Raising a lower bound with T1 and T2 operators, a few at a time: the out-of-plane π electrons of propynal with its C3–H6 bond stretched to 2.35 Å

Propynal (C₃H₂O, SMILES C#CC=O, with its heavy atoms numbered from the left), with its C3–H6 bond stretched from 1.11 to 2.35 Å. Bond lengths in Å: C1–C2, C3–O 1.20. We keep 4 electrons in 4 localized RHF/6-31G orbitals, and freeze the other 24. Filled in the mean field: 1 = π(C3–O), 2 = π(C1–C2). Empty: 3 = π*(C3–O), 4 = π*(C1–C2).

Let a_p and b_p remove an up and a down electron from orbital p, and E_pq = a_p†a_q + b_p†b_q. Then H = Σ h_pq E_pq + ½ Σ (pq|rs) (E_pq E_rs − δ_qr E_ps) is defined by these rounded integrals, with h_pq = h_qp and (pq|rs) = (qp|rs) = (rs|pq). Any others are set to zero. That can drop small repulsion integrals. With that and the rounding, this H is only a model of the active space. Energies are in millihartree.
h11 = −1595, h22 = −1371, h33 = −1197, h44 = −974, h12 = −60, h13 = 38, h14 = −17, h23 = −28, h24 = 104, h34 = 86
(11|11) = 590, (11|22) = 216, (11|33) = 515, (11|44) = 208, (22|22) = 466, (22|33) = 262, (22|44) = 477, (33|33) = 553, (33|44) = 249, (44|44) = 519
(12|12) = 8, (13|13) = 155, (14|14) = 8, (23|23) = 23, (24|24) = 136, (34|34) = 9
(11|12) = 16, (11|13) = −107, (11|14) = 44, (11|23) = 45, (11|24) = −40, (11|34) = −14, (22|12) = −13, (22|13) = 39, (22|14) = −21, (22|23) = −44, (22|24) = −20, (22|34) = 23, (33|12) = 30, (33|13) = 13, (33|14) = 30, (33|23) = 53, (33|24) = −58, (33|34) = 2, (44|12) = −18, (44|13) = 34, (44|14) = −27, (44|23) = −48, (44|24) = 13, (44|34) = 20
(12|13) = 17, (12|14) = 3, (12|23) = 10, (12|24) = −16, (12|34) = 2, (13|14) = −18, (13|23) = 9, (13|24) = −11, (13|34) = 18, (14|23) = 7, (14|24) = −14, (23|34) = −6, (24|34) = −24

E₀ is the lowest energy of this finite-basis H for N↑ = 2 up and N↓ = 2 down electrons. Write u_p = a_p†a_p and d_p = b_p†b_p for the occupations. ⟨H⟩ is linear in the moments, the expectation values of normal-ordered products, which make up the reduced density matrices (RDMs). As H is real, we can take the state to be real, so that a product and its adjoint have the same moment. We also average every state over exchanging up and down, so that ⟨d1⟩ = ⟨u1⟩ and so on. Minimizing ⟨H⟩ over all values of the moments that meet a chosen set of necessary conditions is a semidefinite program, and gives a lower bound (the variational 2-RDM method, or bootstrap).

The N-representability conditions that we impose are:
- Sum rules: ⟨(N↑ − 2)X⟩ = ⟨(N↓ − 2)X⟩ = 0, where X is 1, a_p†a_q or b_p†b_q.
- The square O†O has ⟨O†O⟩ ≥ 0 for every real combination O of the operators in a chosen basis, so that their moment matrix ⟨A†B⟩ is positive semidefinite. It has a block for each way of changing N↑ and N↓, up to exchanging them: a†a (with b†b and 1), a†b, aa, ba, a†a†, a†b†, a and a†. Complete blocks give the P (pair), Q (hole pair) and G (particle–hole) conditions.

For a cubic operator O, the three-body terms cancel in the anticommutator {O†, O} = O†O + OO†, which we take as its square. So ⟨{O†, O}⟩ ≥ 0 is one more condition on the same moments (Erdahl). Cubic operators in the basis get blocks of their own, with entries ⟨{A†, B}⟩. The blocks are a†aa (with b†ba) and b†aa, which if complete give the T2 condition, and aaa and baa, which give T1.

This H is small enough to diagonalize, so we do that first. To make a trial state, we take the main kets of the exact lowest state, and optimize and round their amplitudes. This trial state, which we don't normalize, gives an upper bound. In its kets, pq creates the singlet pair a_p†b_q† + a_q†b_p†, and pp creates a_p†b_p†.
ψ = 1000|11 22⟩ − 186|22 33⟩ − 171|11 44⟩ + 44|13 22⟩ + 41|22 34⟩ + 31|33 44⟩ − 30|12 44⟩ − 23|14 23⟩ + 18|11 34⟩ + 16|11 24⟩ − 16|14 22⟩ − 15|11 23⟩ − 13|11 33⟩ − 12|22 44⟩ − 8|13 44⟩ + 6|23 44⟩ + 5|12 33⟩ − 5|24 33⟩ − 3|13 24⟩
Its energy is U ≈ −4084.084, and its correlation energy, counted from its first ket, is 56. The orbitals hold 1.92, 1.94, 0.08 and 0.07 electrons, each rounded separately. By the gap we mean U minus the lower bound, and by a gain or loss a rise or fall of the lower bound. We also use E₀ to judge our progress and decide when to stop.

We start with every linear and quadratic operator in the basis. The bound is then −4085.538.

At each step we look for single operators or small groups that would rule out the current minimizer, and shortlist them, mainly by cheap estimates that use ψ. We try each candidate by solving again, and keep the one that raises the bound most per operator. Those that we show or work through are picked afterwards: the winner, and a sample that favours large gains and violations. Choices are made before rounding, and ties or very near ties are broken arbitrarily. Gains, losses and computed bounds follow from the rounded gaps, so a very small gain or loss shows as zero. Moments, matrix entries, weights and other diagnostics are each rounded from unrounded values, so they can disagree in the last digits, or show as zero when small. Numbers are computed in floating point unless they are called proved. Proved bounds are rounded outwards, and the windows between them come from the printed numbers, as do percentages. By the minimizer we mean the optimal moments, taken near their analytic centre if they aren't unique.

The dual solution is a certificate: it writes ⟨H⟩ as the bound plus nonnegative terms, such as weighted squares. A term's slack is its value in ψ, so the slacks add up to the gap and show where the bound, or ψ, falls short. In a tight certificate, an operator's square can therefore have a large weight only if the operator nearly annihilates ψ. A certificate's split into squares isn't unique, so squares that we quote in different places can come from different splits.

Step 1. The gap is 1.454. We try 22 candidates, and show 9.
Slack in each block or other part of the certificate, leaving out any that rounds to zero: a†a 0.62, a†b 0.22, aa 0.05, ba 0.31, a†a† 0.05, a†b† 0.20.
(a) The minimizer has ⟨a1†b4†b2a3⟩ = −0.011 (−0.006 in ψ; coefficient −44 in ⟨H⟩, counting every term with this moment). For A = b2†a2a1, B = b4†a3a2 and C = b2†a4a1,
⟨{A†, A}⟩ = ⟨u2⟩ + ⟨u1u2⟩ − ⟨u1d2⟩ − ⟨u2d2⟩ = 0.0006
⟨{A†, B}⟩ = ⟨a1†b4†b2a3⟩ = −0.0107, ⟨{B†, B}⟩ = ⟨u4⟩ + ⟨u2u3⟩ − ⟨u2d4⟩ − ⟨u3d4⟩ = 0.054
⟨{A†, C}⟩ = ⟨u1a2†a4⟩ − ⟨d2a2†a4⟩ = −0.005, ⟨{B†, C}⟩ = 0, ⟨{C†, C}⟩ = ⟨u2⟩ + ⟨u1u4⟩ − ⟨u1d2⟩ − ⟨u2d4⟩ = 0.05
So O = A + 0.2B + 0.1C has ⟨{O†, O}⟩ = −0.0020, against 0.0011 in ψ.
Adding b2†a2a1, b2†a4a1 and b4†a3a2 gains 0.279, though none of them helps alone.
(b) The minimizer has ⟨u2d3⟩ = 0.032 (0.037 in ψ) and ⟨a1†b4†b2a3⟩ = −0.011 (−0.006 in ψ; coefficient −44 in ⟨H⟩). For A = b2a4a3, B = b4a4a1 and C = b2a3a2,
⟨{A†, A}⟩ = 1 − ⟨u2⟩ − ⟨u3⟩ − ⟨u4⟩ + ⟨u2d3⟩ + ⟨u2d4⟩ + ⟨u3u4⟩ = 0.0006
⟨{A†, B}⟩ = ⟨a1†b4†b2a3⟩ = −0.0107, ⟨{B†, B}⟩ = 1 − ⟨u1⟩ − 2⟨u4⟩ + ⟨u1u4⟩ + ⟨u1d4⟩ + ⟨u4d4⟩ = 0.054
⟨{A†, C}⟩ = ⟨a2†a4⟩ − ⟨d2a2†a4⟩ − ⟨u3a2†a4⟩ = −0.005, ⟨{B†, C}⟩ = 0, ⟨{C†, C}⟩ = 1 − 2⟨u2⟩ − ⟨u3⟩ + ⟨u2u3⟩ + ⟨u2d2⟩ + ⟨u2d3⟩ = 0.05
So O = A + 0.2B + 0.1C has ⟨{O†, O}⟩ = −0.0020, against 0.0011 in ψ.
Adding b4a4a1, b2a3a2 and b2a4a3 gains 0.279, though none of them helps alone.
Gains from other candidates: b1†a3a2 and b2†a4a2 → 0.165; b1†a4a3, b3†a3a1 and b4†a3a2 → 0.244; b2†a2a1, b3†a3a1 and b4†a3a2 → 0.202; b1a2a1, b4a4a1 and b3a4a2 → 0.244; b3a2a1, b2a3a1 and b1a4a1 → 0.214; b2a3a1 and b1a4a1 → 0.165; b4a4a1, b3a4a2 and b2a4a3 → 0.202.
We keep b2†a2a1, b2†a4a1 and b4†a3a2. The new certificate has b2†a4a1 in the square of b2†a2a1 + 0.15 b4†a3a2 + 0.09 b2†a4a1, with weight 236, and its cross terms with b2†a4a1 supply −44 of the coefficient −80 of ⟨d2a2†a4⟩ in ⟨H⟩.

Step 2. The gap is 1.175. We try 26 candidates, and show 10.
Terms with most slack, taking at most one from each block: the square of u3 + d3 + 0.97 u1 − 1.92 + … with weight 200 has 0.17; the square of b2†a2a1 + 0.15 b4†a3a2 + 0.09 b2†a4a1 with weight 236 has 0.14; the square of a2†b2† + 0.18 a4†b4† − 0.09 a1†b2† − 0.09 a2†b1† + … with weight 217 has 0.11.
(a) The minimizer has ⟨u1d4⟩ = 0.0282 (0.0296 in ψ) and ⟨a1†b4†b3a2⟩ = −0.0119 (−0.0087 in ψ; coefficient 8 in ⟨H⟩). For A = b1a4a2 and B = b2a3a2,
⟨{A†, A}⟩ = 1 − ⟨u1⟩ − ⟨u2⟩ − ⟨u4⟩ + ⟨u1d2⟩ + ⟨u1d4⟩ + ⟨u2u4⟩ = 0.00214
⟨{A†, B}⟩ = ⟨a1†b4†b3a2⟩ = −0.01191, ⟨{B†, B}⟩ = 1 − 2⟨u2⟩ − ⟨u3⟩ + ⟨u2u3⟩ + ⟨u2d2⟩ + ⟨u2d3⟩ = 0.0597
So O = A + 0.2B has ⟨{O†, O}⟩ = −0.00024, against 0.0011 in ψ.
Adding b2a3a2 and b1a4a2 gains 0.010, though neither helps alone.
(b) The minimizer has ⟨u3d4⟩ = 0.0057 (0.0034 in ψ) and ⟨a3†b3†b4a4⟩ = 0.0067 (0.0039 in ψ; coefficient 18 in ⟨H⟩). For A = b3†a4a2, B = b2†a2a1, C = b3†a4a3 and D = b4†a3a2,
⟨{A†, A}⟩ = ⟨u3⟩ + ⟨u2u4⟩ − ⟨u2d3⟩ − ⟨u3d4⟩ = 0.00144
⟨{A†, B}⟩ = ⟨a1†b3†b2a4⟩ = 0.00057, ⟨{B†, B}⟩ = ⟨u2⟩ + ⟨u1u2⟩ − ⟨u1d2⟩ − ⟨u2d2⟩ = 0.00183
⟨{A†, C}⟩ = ⟨u4a2†a3⟩ − ⟨d3a2†a3⟩ = 0.00064, ⟨{B†, C}⟩ = 0, ⟨{C†, C}⟩ = ⟨u3⟩ + ⟨u3u4⟩ − ⟨u3d3⟩ − ⟨u3d4⟩ = 0.0031
⟨{A†, D}⟩ = −⟨a3†b3†b4a4⟩ = −0.0067, ⟨{B†, D}⟩ = ⟨a1†b4†b2a3⟩ = −0.0088, ⟨{C†, D}⟩ = ⟨a2†b3†b4a4⟩ = 0.0051, ⟨{D†, D}⟩ = ⟨u4⟩ + ⟨u2u3⟩ − ⟨u2d4⟩ − ⟨u3d4⟩ = 0.0589
So O = A + 0.9B − 0.6C + 0.3D has ⟨{O†, O}⟩ = −0.0010, against 0.0025 in ψ.
Adding b3†a4a2 and b3†a4a3 gains 0.144, and separately they gain 0.033 and 0.058.
Gains from other candidates: b1†a2a1 → 0.020; b1†a3a1 → 0.038; b1†a4a1 → 0.041; b1†a3a2 → 0.063; b2†a3a1 → 0.018; b2†a3a2 → 0.024; b3†a3a1 → 0.022; b4†a3a1 → 0.010.
We keep b3†a4a2 and b3†a4a3. The new certificate has b3†a4a3 in the square of b2†a2a1 + 0.39 b3†a4a2 − 0.38 b3†a4a3 + 0.2 b4†a3a2 + …, with weight 220, and its cross terms with b3†a4a3 supply −34 of the coefficient −96 of ⟨a2†b3†b4a4⟩ in ⟨H⟩.

Step 3. The gap is 1.031. We try 26 candidates, and show 10.
Slack by part: a†a 0.33, a†b 0.14, aa 0.05, ba 0.17, a†a† 0.05, a†b† 0.14, b†aa 0.15.
(a) The minimizer has ⟨u3d4⟩ = 0.0050 (0.0034 in ψ) and ⟨d4a3†a4⟩ = −0.0034 (−0.0040 in ψ; coefficient 80 in ⟨H⟩). For A = b4†a4a3, B = b3†a4a3 and C = b2†a4a1,
⟨{A†, A}⟩ = ⟨u4⟩ + ⟨u3u4⟩ − ⟨u3d4⟩ − ⟨u4d4⟩ = 0.0016
⟨{A†, B}⟩ = ⟨a3†a4⟩ − ⟨d3a3†a4⟩ − ⟨d4a3†a4⟩ = −0.00200, ⟨{B†, B}⟩ = ⟨u3⟩ + ⟨u3u4⟩ − ⟨u3d3⟩ − ⟨u3d4⟩ = 0.0032
⟨{A†, C}⟩ = −⟨a1†b4†b2a3⟩ = 0.0083, ⟨{B†, C}⟩ = −⟨a1†b3†b2a3⟩ = 0.0014, ⟨{C†, C}⟩ = ⟨u2⟩ + ⟨u1u4⟩ − ⟨u1d2⟩ − ⟨u2d4⟩ = 0.06
So O = A + 0.6B − 0.1C has ⟨{O†, O}⟩ = −0.00088, against 0.00049 in ψ.
Adding b4†a4a3 gains 0.122.
(b) The minimizer has ⟨d2a1†a4⟩ = −0.0153 (−0.0129 in ψ; coefficient −84 in ⟨H⟩) and ⟨d2a2†a3⟩ = −0.0123 (−0.0134 in ψ; coefficient −176 in ⟨H⟩). For A = b2†a2a1, B = b2†a4a2, C = b3†a4a2 and D = b4†a3a2,
⟨{A†, A}⟩ = ⟨u2⟩ + ⟨u1u2⟩ − ⟨u1d2⟩ − ⟨u2d2⟩ = 0.00192
⟨{A†, B}⟩ = −⟨u2a1†a4⟩ + ⟨d2a1†a4⟩ = −0.000424, ⟨{B†, B}⟩ = ⟨u2⟩ + ⟨u2u4⟩ − ⟨u2d2⟩ − ⟨u2d4⟩ = 0.00250
⟨{A†, C}⟩ = ⟨a1†b3†b2a4⟩ = 0.000796, ⟨{B†, C}⟩ = ⟨a2†a3⟩ − ⟨d2a2†a3⟩ − ⟨d4a2†a3⟩ = −0.000586, ⟨{C†, C}⟩ = ⟨u3⟩ + ⟨u2u4⟩ − ⟨u2d3⟩ − ⟨u3d4⟩ = 0.00130
⟨{A†, D}⟩ = ⟨a1†b4†b2a3⟩ = −0.00829, ⟨{B†, D}⟩ = −⟨a2†b3†b4a4⟩ = −0.00469, ⟨{C†, D}⟩ = −⟨a3†b3†b4a4⟩ = −0.00516, ⟨{D†, D}⟩ = ⟨u4⟩ + ⟨u2u3⟩ − ⟨u2d4⟩ − ⟨u3d4⟩ = 0.0604
So O = A + 0.9B + 0.8C + 0.27D has ⟨{O†, O}⟩ = −0.00014, against 0.0012 in ψ.
Adding b2†a4a2 gains 0.010.
Gains from other candidates: b1†a4a1 → 0.011; b1†a4a1, b1†a4a3 and b3†a3a1 → 0.123; b1†a4a3 and b3†a3a1 → 0.063; b2†a3a1 → 0.029; b2†a3a2 → 0.010; b2†a4a3 → 0.011; b4†a3a1 → 0.011; b2a3a2 and b1a4a2 → 0.001.
We keep b4†a4a3, which takes two electrons from π*(C3–O) and π*(C1–C2) and puts one into π*(C1–C2).

Step 4. The gap is 0.909. We try 24 candidates, and show 9.
(a) The minimizer has ⟨a1†b4†b3a2⟩ = −0.0117 (−0.0087 in ψ; coefficient 8 in ⟨H⟩) and ⟨u3d3⟩ = 0.0344 (0.0332 in ψ). For A = b3†a3a1, B = b1†a4a1, C = b4†a3a2 and D = b1†a4a3,
⟨{A†, A}⟩ = ⟨u3⟩ + ⟨u1u3⟩ − ⟨u1d3⟩ − ⟨u3d3⟩ = 0.00299
⟨{A†, B}⟩ = −⟨a1†b3†b4a3⟩ = −0.00063, ⟨{B†, B}⟩ = ⟨u1⟩ + ⟨u1u4⟩ − ⟨u1d1⟩ − ⟨u1d4⟩ = 0.0027
⟨{A†, C}⟩ = −⟨a1†b4†b3a2⟩ = 0.0117, ⟨{B†, C}⟩ = 0, ⟨{C†, C}⟩ = ⟨u4⟩ + ⟨u2u3⟩ − ⟨u2d4⟩ − ⟨u3d4⟩ = 0.061
⟨{A†, D}⟩ = ⟨a1†b1†b4a3⟩ = 0.0385, ⟨{B†, D}⟩ = −⟨d1a1†a3⟩ + ⟨u4a1†a3⟩ = −0.041, ⟨{C†, D}⟩ = ⟨a1†b2†b4a4⟩ = 0.028, ⟨{D†, D}⟩ = ⟨u1⟩ − ⟨u1d3⟩ − ⟨u1d4⟩ + ⟨u3u4⟩ = 0.93
So O = A − 0.5B − 0.2C − 0.06D has ⟨{O†, O}⟩ = −0.0010, against 0.0014 in ψ.
Adding b1†a4a1, b1†a4a3 and b3†a3a1 gains 0.128, and separately they gain 0.010, 0.005 and 0.002.
(b) The minimizer has ⟨a1†b4†b3a2⟩ = −0.0117 (−0.0087 in ψ; coefficient 8 in ⟨H⟩). For A = b1†a3a1, B = b2†a2a1 and C = b2†a4a1,
⟨{A†, A}⟩ = ⟨u1⟩ + ⟨u1u3⟩ − ⟨u1d1⟩ − ⟨u1d3⟩ = 0.00208
⟨{A†, B}⟩ = −⟨a1†b2†b3a2⟩ = −0.00026, ⟨{B†, B}⟩ = ⟨u2⟩ + ⟨u1u2⟩ − ⟨u1d2⟩ − ⟨u2d2⟩ = 0.0016
⟨{A†, C}⟩ = −⟨a1†b4†b3a2⟩ = 0.0117, ⟨{B†, C}⟩ = ⟨u1a2†a4⟩ − ⟨d2a2†a4⟩ = −0.0053, ⟨{C†, C}⟩ = ⟨u2⟩ + ⟨u1u4⟩ − ⟨u1d2⟩ − ⟨u2d4⟩ = 0.062
So O = A − 0.5B − 0.2C has ⟨{O†, O}⟩ = −0.00052, against 0.00077 in ψ.
Adding b1†a3a1 gains 0.068.
Gains from other candidates: b1†a2a1 → 0.013; b1†a4a2 → 0.015; b1†a4a3, b3†a3a1 and b3†a4a1 → 0.193; b2†a4a2 → 0.012; b4†a4a1 → 0.022; b4†a4a2 → 0.019; b2a3a1 and b1a4a1 → 0.008.
We keep b1†a3a1, which takes two electrons from π(C3–O) and π*(C3–O) and puts one into π(C3–O).

Step 5. The gap is 0.841. We try 23 candidates, and show 10.
Terms with most slack: the square of u3 + d3 + 0.99 u1 − 1.94 + … with weight 185 has 0.14; the square of b2†a2a1 − 0.63 b4†a4a3 − 0.46 b3†a4a3 − 0.45 b1†a3a1 + … with weight 178 has 0.10; the square of a2†b2† + 0.18 a4†b4† + 0.1 a1†b1† − 0.08 a1†b2† + … with weight 250 has 0.09.
(a) The minimizer has ⟨a1†b4†b3a2⟩ = −0.0112 (−0.0087 in ψ; coefficient 8 in ⟨H⟩) and ⟨a1†a3⟩ = 0.0331 (0.0337 in ψ; coefficient 152 in ⟨H⟩). For A = b1†a3a1, B = b3†a3a1, C = b3†a4a3 and D = b2†a4a1,
⟨{A†, A}⟩ = ⟨u1⟩ + ⟨u1u3⟩ − ⟨u1d1⟩ − ⟨u1d3⟩ = 0.00221
⟨{A†, B}⟩ = ⟨a1†a3⟩ − ⟨d1a1†a3⟩ − ⟨d3a1†a3⟩ = −0.00088, ⟨{B†, B}⟩ = ⟨u3⟩ + ⟨u1u3⟩ − ⟨u1d3⟩ − ⟨u3d3⟩ = 0.0026
⟨{A†, C}⟩ = ⟨a1†b3†b1a4⟩ = 0.00040, ⟨{B†, C}⟩ = −⟨u3a1†a4⟩ + ⟨d3a1†a4⟩ = 0.0017, ⟨{C†, C}⟩ = ⟨u3⟩ + ⟨u3u4⟩ − ⟨u3d3⟩ − ⟨u3d4⟩ = 0.0029
⟨{A†, D}⟩ = −⟨a1†b4†b3a2⟩ = 0.0112, ⟨{B†, D}⟩ = −⟨a2†b3†b4a3⟩ = 0.0014, ⟨{C†, D}⟩ = −⟨a1†b3†b2a3⟩ = 0.0009, ⟨{D†, D}⟩ = ⟨u2⟩ + ⟨u1u4⟩ − ⟨u1d2⟩ − ⟨u2d4⟩ = 0.061
So O = A + 0.5B − 0.3C − 0.2D has ⟨{O†, O}⟩ = −0.00072, against 0.00073 in ψ.
Adding b3†a3a1 gains 0.097.
(b) The minimizer has ⟨a1†b4†b3a2⟩ = −0.0112 (−0.0087 in ψ; coefficient 8 in ⟨H⟩). For A = b1†a3a1, B = b1†a4a1 and C = b2†a4a1,
⟨{A†, A}⟩ = ⟨u1⟩ + ⟨u1u3⟩ − ⟨u1d1⟩ − ⟨u1d3⟩ = 0.00221
⟨{A†, B}⟩ = ⟨u1a3†a4⟩ − ⟨d1a3†a4⟩ = −0.00004, ⟨{B†, B}⟩ = ⟨u1⟩ + ⟨u1u4⟩ − ⟨u1d1⟩ − ⟨u1d4⟩ = 0.0027
⟨{A†, C}⟩ = −⟨a1†b4†b3a2⟩ = 0.01125, ⟨{B†, C}⟩ = ⟨a1†a2⟩ − ⟨d1a1†a2⟩ − ⟨d4a1†a2⟩ = −0.0054, ⟨{C†, C}⟩ = ⟨u2⟩ + ⟨u1u4⟩ − ⟨u1d2⟩ − ⟨u2d4⟩ = 0.0613
So O = A − 0.4B − 0.2C has ⟨{O†, O}⟩ = −0.00024, against 0.00067 in ψ.
Adding b1†a4a1 gains 0.040.
Gains from other candidates: b1†a4a2 → 0.019; b1†a4a3 → 0.092; b1†a4a3, b3†a4a1 and b4†a4a2 → 0.160; b3†a4a1 → 0.044; b4†a2a1 → 0.010; b4†a3a1 → 0.012; b4†a4a2 → 0.045; b2a3a1 and b1a4a1 → 0.009.
We keep b3†a3a1, which takes two electrons from π(C3–O) and π*(C3–O) and puts one into π*(C3–O).

In tables, O combines the new operators, and perhaps some already in the basis, so that its square has a negative average at the minimizer.

Step 6. The gap is 0.744. We try 22 candidates, and show 7.
Slack by part: a†a 0.24, a†b 0.04, aa 0.04, ba 0.12, a†a† 0.04, a†b† 0.13, b†aa 0.13.
add | O | ⟨{O†, O}⟩ | in ψ | gain
b1†a3a2 | b2†a2a1 + 0.6 b1†a3a1 + 0.13 b4†a3a2 + 0.1 b1†a3a2 | −0.00024 | 0.00013 | 0.030
b1†a4a3 | b3†a3a1 + 0.6 b3†a4a3 − 0.2 b4†a3a2 − 0.06 b1†a4a3 | −0.00056 | 0.00045 | 0.042
b2†a3a1 | b2†a2a1 − 0.5 b2†a3a1 + 0.14 b4†a3a2 + 0.1 b2†a4a1 | −0.00023 | 0.00019 | 0.018
b2†a4a2 | b2†a2a1 + 0.9 b2†a4a2 + 0.7 b3†a4a2 + 0.4 b1†a3a1 + 0.3 b4†a3a2 | −0.00059 | 0.0012 | 0.027
b4†a3a1 | b4†a3a1 − 0.9 b1†a3a1 − 0.8 b4†a4a3 + 0.4 b3†a4a2 + 0.3 b2†a4a1 | −0.00061 | 0.00074 | 0.021
b4†a4a1 | b3†a3a1 + 0.8 b4†a4a1 − 0.14 b4†a3a2 − 0.1 b2†a4a1 | −0.00078 | 0.00055 | 0.076
b4†a4a2 | b4†a4a3 + 0.5 b4†a4a2 − 0.13 b2†a4a1 + 0.1 b4†a3a2 | −0.00033 | 0.00027 | 0.028
We keep b4†a4a1, which takes two electrons from π(C3–O) and π*(C1–C2) and puts one into π*(C1–C2).

Step 7. The gap is 0.668. We try 22 candidates, and show 8.
(a) The minimizer has ⟨u3⟩ = 0.0390 (0.0380 in ψ) and ⟨a1†b4†b3a2⟩ = −0.0104 (−0.0087 in ψ; coefficient 8 in ⟨H⟩). For A = b2a3a1, B = b4a2a1 and C = b1a4a1,
⟨{A†, A}⟩ = 1 − ⟨u1⟩ − ⟨u2⟩ − ⟨u3⟩ + ⟨u1u3⟩ + ⟨u1d2⟩ + ⟨u2d3⟩ = 0.00226
⟨{A†, B}⟩ = ⟨a2†b3†b2a4⟩ = −0.00130, ⟨{B†, B}⟩ = 1 − ⟨u1⟩ − ⟨u2⟩ − ⟨u4⟩ + ⟨u1u2⟩ + ⟨u1d4⟩ + ⟨u2d4⟩ = 0.0016
⟨{A†, C}⟩ = ⟨a1†b4†b3a2⟩ = −0.0104, ⟨{B†, C}⟩ = ⟨a1†b4†b2a4⟩ = 0.0003, ⟨{C†, C}⟩ = 1 − 2⟨u1⟩ − ⟨u4⟩ + ⟨u1u4⟩ + ⟨u1d1⟩ + ⟨u1d4⟩ = 0.061
So O = A + 0.7B + 0.2C has ⟨{O†, O}⟩ = −0.00041, against 0.00047 in ψ.
Adding b4a2a1, b2a3a1 and b1a4a1 gains 0.012, though none of them helps alone.
(b) The minimizer has ⟨a1†b3†b4a3⟩ = 0.0008 (0.0016 in ψ; coefficient 72 in ⟨H⟩) and ⟨u3d4⟩ = 0.0042 (0.0034 in ψ). For A = b4†a4a1, B = b3†a4a3, C = b3†a4a2 and D = b1†a4a3,
⟨{A†, A}⟩ = ⟨u4⟩ + ⟨u1u4⟩ − ⟨u1d4⟩ − ⟨u4d4⟩ = 0.00213
⟨{A†, B}⟩ = −⟨a1†b3†b4a3⟩ = −0.00079, ⟨{B†, B}⟩ = ⟨u3⟩ + ⟨u3u4⟩ − ⟨u3d3⟩ − ⟨u3d4⟩ = 0.0029
⟨{A†, C}⟩ = −⟨a1†b3†b4a2⟩ = 0.00082, ⟨{B†, C}⟩ = ⟨u4a2†a3⟩ − ⟨d3a2†a3⟩ = 0.0002, ⟨{C†, C}⟩ = ⟨u3⟩ + ⟨u2u4⟩ − ⟨u2d3⟩ − ⟨u3d4⟩ = 0.0015
⟨{A†, D}⟩ = −⟨a1†b1†b4a3⟩ = −0.0379, ⟨{B†, D}⟩ = ⟨a1†a3⟩ − ⟨d3a1†a3⟩ − ⟨d4a1†a3⟩ = 0.0422, ⟨{C†, D}⟩ = −⟨a1†b2†b3a3⟩ = 0.0052, ⟨{D†, D}⟩ = ⟨u1⟩ − ⟨u1d3⟩ − ⟨u1d4⟩ + ⟨u3u4⟩ = 0.93
So O = A − 0.6B − 0.5C + 0.07D has ⟨{O†, O}⟩ = −0.00086, against 0.00078 in ψ.
Adding b1†a4a3 gains 0.118.
Gains from other candidates: b1†a4a1 → 0.051; b1†a3a2 → 0.073; b2†a3a1 → 0.043; b3†a3a2 → 0.010; b4†a2a1 → 0.023; b4†a4a2 → 0.064.
We keep b1†a4a3, which takes two electrons from π*(C3–O) and π*(C1–C2) and puts one into π(C3–O). To see why b4†a4a1 and b1†a4a3 go together, note that (b4†a4a1)†|22 34⟩ = −(b1†a4a3)†|11 22⟩. These kets have amplitudes 41 and 1000 in ψ, so they cancel in the adjoint of b4†a4a1 + 0.041 b1†a4a3. Its square averages to 0.00064 in ψ, against 0.0021 for b4†a4a1 alone. The new certificate has b1†a4a3 in the square of b4†a4a1 + 0.71 b1†a3a1 − 0.64 b3†a4a3 − 0.12 b3†a3a1 + 0.09 b1†a4a3 + …, with weight 83, and its cross terms with b1†a4a3 supply −16 of the coefficient −72 of ⟨a1†b1†b4a3⟩ in ⟨H⟩.

Step 8. The gap is 0.550. We try 22 candidates, and show 9.
Terms with most slack: the square of b1†a3a1 + 0.87 b4†a4a3 + 0.74 b3†a3a1 + 0.72 b4†a4a1 + … with weight 108 has 0.12; the square of u3 + d3 + 0.97 u1 − 1.92 + … with weight 161 has 0.10.
add | O | ⟨{O†, O}⟩ | in ψ | gain
b1†a3a2 | b1†a3a1 + 0.6 b3†a4a3 + 0.3 b4†a4a3 − 0.2 b2†a4a1 + 0.15 b1†a3a2 | −0.00038 | 0.00033 | 0.042
b2†a4a2 | b2†a2a1 + 0.9 b2†a4a2 + 0.6 b3†a4a2 + 0.2 b4†a3a2 | −0.00067 | 0.00070 | 0.048
b2†a4a3 | b4†a4a3 + 0.95 b1†a3a1 − 0.4 b3†a4a3 − 0.27 b2†a4a1 + 0.05 b1†a4a3 − 0.04 b2†a4a3 | −0.00014 | 0.00029 | 0.021
b2†a4a3, b3†a4a1, b4†a3a1, b4†a4a2 | b4†a4a2 − 0.8 b4†a3a1 − 0.4 b4†a4a1 − 0.3 b3†a4a1 + 0.2 b4†a3a2 + 0.08 b2†a4a3 | −0.0011 | 0.00081 | 0.264
b2†a4a3, b4†a3a1, b4†a4a2 | b4†a3a1 + 0.9 b3†a4a2 − 0.8 b4†a4a3 − 0.4 b4†a4a2 + 0.2 b2†a4a1 − 0.04 b2†a4a3 | −0.0015 | 0.00058 | 0.188
b3†a2a1 | b4†a4a1 − 0.8 b3†a4a3 − 0.5 b3†a4a2 − 0.5 b4†a4a3 + 0.07 b1†a4a3 + 0.03 b3†a2a1 | −0.00022 | 0.00028 | 0.022
b3†a4a1, b4†a3a1 | b4†a3a1 − 0.9 b4†a4a3 + 0.2 b2†a4a1 + 0.15 b3†a4a1 − 0.03 b1†a4a3 | −0.00077 | 0.00041 | 0.124
b4†a4a2 | b4†a4a1 − 0.7 b4†a4a2 − 0.7 b4†a4a3 − 0.1 b4†a3a2 + 0.05 b1†a4a3 | −0.00085 | 0.00061 | 0.035
b2a3a1, b3a3a1, b4a4a1, b2a4a3 | b2a4a3 − 0.9 b2a3a1 − 0.6 b3a3a1 + 0.2 b4a4a1 | −0.00067 | 0.00070 | 0.010
We keep b2†a4a3, b3†a4a1, b4†a3a1 and b4†a4a2.

Step 9. The gap is 0.286. We try 17 candidates, and show 8.
Terms with most slack: the square of u3 + d3 + 0.94 u1 − 1.86 + … with weight 99 has 0.07; the square of b4†a3a1 − 0.79 b4†a4a3 + 0.26 b2†a2a1 − 0.22 b3†a4a3 + … with weight 201 has 0.039.
The minimizer has ⟨u2d3⟩ = 0.0370 (0.0366 in ψ) and ⟨d3a2†a3⟩ = 0.00062 (0.00034 in ψ; coefficient 212 in ⟨H⟩). For A = b3†a4a2, B = b3†a4a3, C = b3†a4a1 and D = b3†a2a1,
⟨{A†, A}⟩ = ⟨u3⟩ + ⟨u2u4⟩ − ⟨u2d3⟩ − ⟨u3d4⟩ = 0.00146
⟨{A†, B}⟩ = ⟨u4a2†a3⟩ − ⟨d3a2†a3⟩ = 0.00030, ⟨{B†, B}⟩ = ⟨u3⟩ + ⟨u3u4⟩ − ⟨u3d3⟩ − ⟨u3d4⟩ = 0.00298
⟨{A†, C}⟩ = ⟨u4a1†a2⟩ − ⟨d3a1†a2⟩ = 0.00635, ⟨{B†, C}⟩ = ⟨u4a1†a3⟩ − ⟨d3a1†a3⟩ = 0.00932, ⟨{C†, C}⟩ = ⟨u3⟩ + ⟨u1u4⟩ − ⟨u1d3⟩ − ⟨u3d4⟩ = 0.0608
⟨{A†, D}⟩ = −⟨u2a1†a4⟩ + ⟨d3a1†a4⟩ = 0.0167, ⟨{B†, D}⟩ = ⟨a1†a2†a4a3⟩ = 0.0205, ⟨{C†, D}⟩ = ⟨u1a2†a4⟩ − ⟨d3a2†a4⟩ = 0.010, ⟨{D†, D}⟩ = ⟨u3⟩ + ⟨u1u2⟩ − ⟨u1d3⟩ − ⟨u2d3⟩ = 0.93
So O = A + 0.7B − 0.2C − 0.03D has ⟨{O†, O}⟩ = −0.00028, against 0.00016 in ψ.
Adding b3†a2a1 gains 0.100.
Gains from other candidates: b1†a2a1 → 0.100; b1†a4a1 → 0.028; b1†a3a2 → 0.074; b2†a3a1 → 0.056; b3†a3a2 → 0.093; b4†a2a1 → 0.058; b4a3a1, b3a4a1 and b1a4a3 → 0.000.
We keep b3†a2a1, which takes two electrons from π(C3–O) and π(C1–C2) and puts one into π*(C3–O).

Step 10. The gap is 0.186. We try 15 candidates, and show 6.
Slack by part: a†a 0.075, a†b 0.016, ba 0.009, a†b† 0.045, b†aa 0.041.
add | O | ⟨{O†, O}⟩ | in ψ | gain
b1†a4a2 | b3†a4a3 + 0.9 b1†a4a2 + 0.8 b4†a4a3 − 0.6 b4†a4a1 − 0.07 b1†a4a3 − 0.06 b3†a2a1 | −0.00017 | 0.000058 | 0.010
b2†a3a1, b4†a2a1 | b2†a3a1 + 0.8 b2†a2a1 − 0.2 b2†a4a1 + 0.1 b4†a3a2 + 0.07 b4†a2a1 − 0.03 b3†a2a1 | −0.00050 | 0.00015 | 0.104
b2†a3a2 | b1†a3a1 + 0.8 b2†a3a2 − 0.4 b4†a3a1 + 0.2 b3†a3a1 − 0.15 b2†a4a1 | −0.00028 | 0.000045 | 0.017
b2†a4a2 | b3†a4a2 + 0.5 b2†a4a2 − 0.5 b4†a4a1 + 0.2 b1†a3a1 − 0.1 b3†a4a1 + 0.09 b4†a3a2 | −0.00018 | 0.00022 | 0.048
b3†a3a2 | b3†a3a2 + 0.6 b3†a4a3 − 0.4 b4†a4a2 − 0.34 b4†a3a2 − 0.07 b2†a4a3 + 0.03 b3†a2a1 | −0.00028 | 0.00019 | 0.023
b4†a2a1 | b2†a2a1 − 0.63 b4†a4a2 + 0.08 b3†a4a1 − 0.034 b2†a4a3 + 0.03 b4†a2a1 − 0.017 b3†a2a1 | −0.000057 | 0.00010 | 0.035
We keep b2†a3a1 and b4†a2a1.

With 17 operators added, the bound is −4084.166 and the gap is 0.082. We stop here, because little is left to gain in this way.

Gains from completing one block: a†aa → 0.057; b†aa → 0.043; aaa → 0.000; baa → 0.043.
Completing every cubic block would leave a gap of 0.025.

The sum-of-squares certificate for the conditions that we chose, rounded to rational numbers and verified in exact arithmetic, proves E₀ ≥ −4084.166. These are some of its main squares:
weight | operator | slack
525 | b4a4 + 0.2 b4a3 + 0.2 b3a4 + 0.16 b2a2 + … | 0.002
423 | a1†b1† − 0.25 a1†b3† − 0.25 a3†b1† + 0.17 a3†b3† + … | 0.001
444 | b3†a4a2 + 0.28 b2†a2a1 − 0.22 b4†a4a3 − 0.22 b3†a4a3 + … | 0.004
272 | b2†a3a1 + 0.58 b4†a3a1 − 0.34 b3†a3a1 − 0.23 b4†a4a3 + … | 0.001
194 | b3†a3a1 − 0.42 b2†a2a1 + 0.41 b1†a3a1 − 0.22 b4†a3a1 + … | 0.001
110 | b4†a4a1 − 0.71 b4†a4a2 − 0.52 b2†a2a1 + 0.33 b1†a3a1 + … | 0.004
Note that a1†b1†|22 33⟩ = a3†b3†|11 22⟩. These kets have amplitudes −186 and 1000 in ψ, so they cancel in a1†b1† + 0.19 a3†b3†. Its square averages to 0.0034 in ψ, against 0.036 for a1†b1† alone.
Since b3†a4a2 takes an electron from the nearly empty π*(C1–C2), and its adjoint puts an electron into the nearly full π(C1–C2), both nearly annihilate ψ, and its square averages to only 0.0014 there.
Since b2†a3a1 puts an electron into the nearly full π(C1–C2), and its adjoint puts an electron into the nearly full π(C3–O), both nearly annihilate ψ, and its square averages to only 0.0024 there.

With the trial state, we have proved −4084.166 ≤ E₀ ≤ −4084.084, a window of 0.082, or 0.15% of ψ's correlation energy. Our earlier diagonalization gave E₀ ≈ −4084.109, so the lower bound is off by 0.057 and the upper by 0.025.